A strict-correlation bound on the ground state of two electrons hopping on 12 sites of a face-centred cubic lattice

A finite lattice model has two spin-½ electrons, at most two per site. With coordinates in units of 1/√2, the sites are A (1,1,0), B (2,1,1), C (1,2,1), D (2,3,1), E (1,1,2), F (3,1,2), G (0,2,2), H (2,2,2), J (3,0,3), K (2,1,3), L (3,2,3), M (3,1,4). The Coulomb pair energy 100/r is rounded to w = 100, 71, 58, 50, 45, 41, 38, 32 at squared distances r² = 1, 2, 3, 4, 5, 6, 7, 10. A pair on one site has w = 150. A neutralizing background, −(1/6)Σ_j w_ij, gives the rounded site energies v = A −133, B −169, C −166, D −140, E −169, F −167, G −137, H −183, J −142, K −172, L −155, M −137. With n_i counting the particles on site i, the Hamiltonian is Ĥ = T + Σ v_i n_i + W, where W is the total repulsion and T hops with amplitude −t = −5 along the bonds AB, AC, BC, BE, BF, BH, CD, CE, CG, CH, DH, EG, EH, EK, FH, FJ, FK, FL, HK, HL, JK, JM, KL, KM, LM. E₀ is its lowest eigenvalue.

Bounds are rounded outwards (lower ones down, upper ones up). Gaps come from the printed numbers.

The pair energies are
    A   B   C   D   E   F   G   H   J   K   L   M
A 150 100 100  58  71  50  58  58  38  45  38  32
B     150 100  71 100 100  58 100  58  71  58  45
C         150 100 100  58 100 100  41  58  50  38
D             150  58  58  58 100  38  50  58  38
E                 150  71 100 100  58 100  58  50
F                     150  45 100 100 100 100  71
G                         150  71  38  58  45  38
H                             150  58 100 100  58
J                                 150 100  71 100
K                                     150 100 100
L                                         150 100
M                                             150

Upper bounds. Without hopping, the best configuration (list of occupied sites) is CK, with repulsion 58 and site energy −338, so E₀ ≤ −280. A trial vector from diagonalizing 144 states of least |S_z| gives E₀ ≤ −302.95, with ⟨n⟩ = A 0.03, B 0.16, C 0.52, D 0.03, E 0.13, F 0.20, G 0.03, H 0.18, J 0.08, K 0.40, L 0.16, M 0.07 (rounding makes them total 1.99). Gaps are relative to the 22.95 that hopping gains.

Lower bounds. For any potential u, Ĥ = (T + Σ (v_i + u_i) n_i) + (W − Σ u_i n_i). The first part describes free fermions, and is at least the sum of its lowest filled levels, which are rounded down here. The second is classical, and is at least its minimum over the 78 configurations.
1. Take u = 0. The filled levels sum to −2·195.37 = −390.74. The classical minimum is 32, at AM. So E₀ ≥ −358.74 (gap 243%).
2. Take u = −v, which leaves bare hopping. The filled levels sum to −2·23.89 = −47.78. The classical minimum is 58 − 338 = −280, at CK. So E₀ ≥ −327.78 (gap 108%).
3. Take the mean field of the trial occupations, Σ_{j≠i} w_ij ⟨n_j⟩ + 75⟨n_i⟩, rounded and shifted: u = (2, 36, 13, 10, 43, 31, 7, 55, 5, 27, 19, 0). The filled levels sum to −2·162.50 = −325.00. The classical minimum is 58 − 62 = −4, at EL. So E₀ ≥ −329.00 (gap 114%).
4. Maximize over u, which is Kohn–Sham theory with the strictly correlated functional, and round: u = (0, 34, 21, 13, 34, 31, 8, 52, 0, 31, 18, 0). The filled levels sum to −2·160.97 = −321.94. The classical minimum is 58 − 52 = 6, at AH (tied with 10 others). So E₀ ≥ −315.94 (gap 57%).

Before u is rounded, mixtures of the free ground states and of the classical minima share one density, A 0.03, B 0.17, C 0.33, D 0.03, E 0.19, F 0.21, G 0.03, H 0.25, J 0.14, K 0.38, L 0.15, M 0.09 (uncertified). The determinant of the filled levels is itself a trial state, with energy at most −287.1. The gap of 12.99 has two sources: the trial vector lies 6.00 above step 4's sum of levels and 6.99 above its classical minimum. Eight of the vector's likeliest configurations are
configuration | repulsion W | Σu | W − Σu above its minimum | probability
CK | 58 | 52 | 0 | 0.222
CF | 58 | 52 | 0 | 0.109
CL | 50 | 39 | 5 | 0.077
BK | 71 | 65 | 0 | 0.068
CJ | 41 | 21 | 14 | 0.040
HK | 100 | 83 | 11 | 0.039
CM | 38 | 21 | 11 | 0.033
EF | 71 | 65 | 0 | 0.032

Changing the hopping, with u optimized anew and each gap relative to that hopping's gain:
t | E₀ ≥, with u = 0 | E₀ ≥, best u | E₀ ≤ | gap
2 | −338.4 | −289.39 | −284.07 | 131%
5 | −358.8 | −315.94 | −302.95 | 57%
20 | −495.6 | −457.11 | −437.12 | 13%
50 | −780.4 | −742.86 | −721.07 | 4.9%
200 | −2212.4 | −2175.50 | −2152.60 | 1.2%